How much frustration a ferromagnet on a modulated square lattice survives, J = (−0.25, −1, J₃)

Spins 1/2 sit on an infinite square lattice with a periodic pattern of couplings. Its 2D cell has five sites (A1 to A4, B), and B(−1,0) is B shifted by (−1,0) cells. Each cell's ten bonds form three symmetry classes:
class 1, J₁ = −0.25: A1–A4, A2–A3 (making dimers)
class 2, J₂ = −1: A1–B(−1,0), A2–B, A3–B(0,1), A4–B (making four-arm stars)
class 3, J₃ > 0: A1–A2, A1–A3(−1,0), A2–A4(0,1), A3–A4(1,1) (making squares)
H = Σ J Sᵢ·Sⱼ counts each bond once, with ħ = 1. Bound J₃*, the largest J₃ at which the fully polarized state is a ground state.

Bounds are rounded outwards (lower ones down, upper ones up). Gaps and percentages come from the printed bounds.

Let p₁, p₂, p₃ average the singlet projector Π = 1/4 − S·S by class. A cell's energy exceeds the polarized state's by 0.5 p₁ + 4p₂ − 4J₃p₃. Three spins obey aΠ₁₂ + bΠ₂₃ ≥ Π₁₃/(1/a + 1/b) for a, b > 0, like conductances in series. The path A1–A4–B–A2 spans a class-3 bond. Sharing each ferromagnetic coupling among that path's symmetry copies gives 1/8 to its one class-1 bond and 1/2 to each of its two class-2 bonds. So J₃* ≥ 1/(8 + 2 × 2) = 1/12.

To test a magnon, tilt the spins by small angles proportional to u = 5, 3, −3, 5, 4 on A1, A2, A3, A4, B, changing sign with each step along the second axis. A bond's Π is then proportional to (Δu)², and by class Σ(Δu)² is 36, 4 × 1² = 4 and 2 × 2² + 2 × 8² = 136. So J₃* ≤ (0.25 × 36 + 4)/136 = 13/136 < 0.096.

Each of these optimized states lies below the polarized one for J₃ over its entry, by interval arithmetic.
state | J₃* ≤
20 unentangled spins, repeated by (2,0) (0,2), with p₃ = 0.25 | 0.097
two 10-site clusters, repeated by (2,0) (0,2), with p₃ = 0.25 | 0.094
two 10-site clusters joined by four 4-site gates, repeated by (2,0) (0,2), with p₃ = 0.26 | 0.092
A search for compact bound states of two, three or four magnons found none that beats one magnon.

Spread the coefficients of 0.5 p₁ + 4p₂ − 4J₃p₃ over a cluster to make an operator W, perhaps with added terms whose weights cancel over equivalent places. If W ≥ 0, then summing its symmetry copies shows that no state lies below the polarized one, so J₃* ≥ J₃. Here are six of 48 clusters tried with tuned weights, each the best trade-off of bound and simplicity in its size range, except V, picked as a weaker contrast:
I, A1 with two of its four neighbours and one further site: A1, A2, A4, B
II, a class-1 bond with four of its six neighbours and two further sites: A1, A4, A2, A3(−1,−1), B, B(−1,0), A2(−1,0), A3(0,−1)
III, a square with six of its eight neighbours: A1, A2, B, A4, A1(1,0), A3, A2(0,−1), A3(0,−1), A3(−1,−1), B(−1,0)
IV, a class-3 bond with its six neighbours and five further sites: A1, A2, A3(−1,0), A4(0,1), A4, B, A3, B(−1,0), A1(1,0), A2(−1,0), A3(−1,−1), B(0,1), A3(0,−1)
V, B with its four neighbours and eight further sites: B, A2, A4, A1(1,0), A3(0,−1), A1, A3, A2(0,−1), A4(1,0), B(1,0), B(−1,0), B(0,1), B(0,−1)
VI, a square with its eight neighbours and two further sites: A1, A2, B, A4, A1(1,0), A3, A2(0,−1), A3(0,−1), A3(−1,−1), B(−1,0), A3(−1,0), A4(0,1), A2(−1,0), B(0,1)
The table has the best J₃ at which a search by Newton's method certified each, to 0.001, with the number of free weights in brackets.
cluster | sites | equal weights | tuned weights | added pair terms | added four-site terms | gap relative to 0.092 | seconds
I | 4 | 0.083 | 0.083 (1) | none free | none free | 9.8% | <0.1
II | 8 | 0.071 | 0.083 (2) | 0.083 (3) | none free | 9.8% | 0.5
III | 10 | 0.065 | 0.083 (10) | 0.083 (24) | not run | 9.8% | 2
IV | 13 | 0.031 | 0.085 (15) | 0.086 (51)* | not run | 6.5% | 46
V | 13 | 0.062 | 0.083 (1) | 0.083 (2) | not run | 9.8% | 4
VI | 14 | 0.030 | 0.085 (17) | 0.086 (60)* | not run | 6.5% | 47
A * after a bound marks a search that stopped early.

At J₃ = 0.083, number the sites of I from 1 to 4 and share out these weights evenly:
Π, class 1, total 0.5: 0.5 over 1–3
Π, class 2, total 4: 2 over 2–4; 2 over 3–4
Π, class 3, total −0.332: −0.332 over 1–2
Interval Cholesky factorization proves W ≥ 0.0011 outside the polarized multiplet, where it vanishes, so J₃* ≥ 0.083.

The best lower bound is the table's entry for IV with added pair terms, whose certificate isn't printed. So 0.086 ≤ J₃* ≤ 0.092. Cluster IV closes 31% of the distance from 1/12 to 0.092.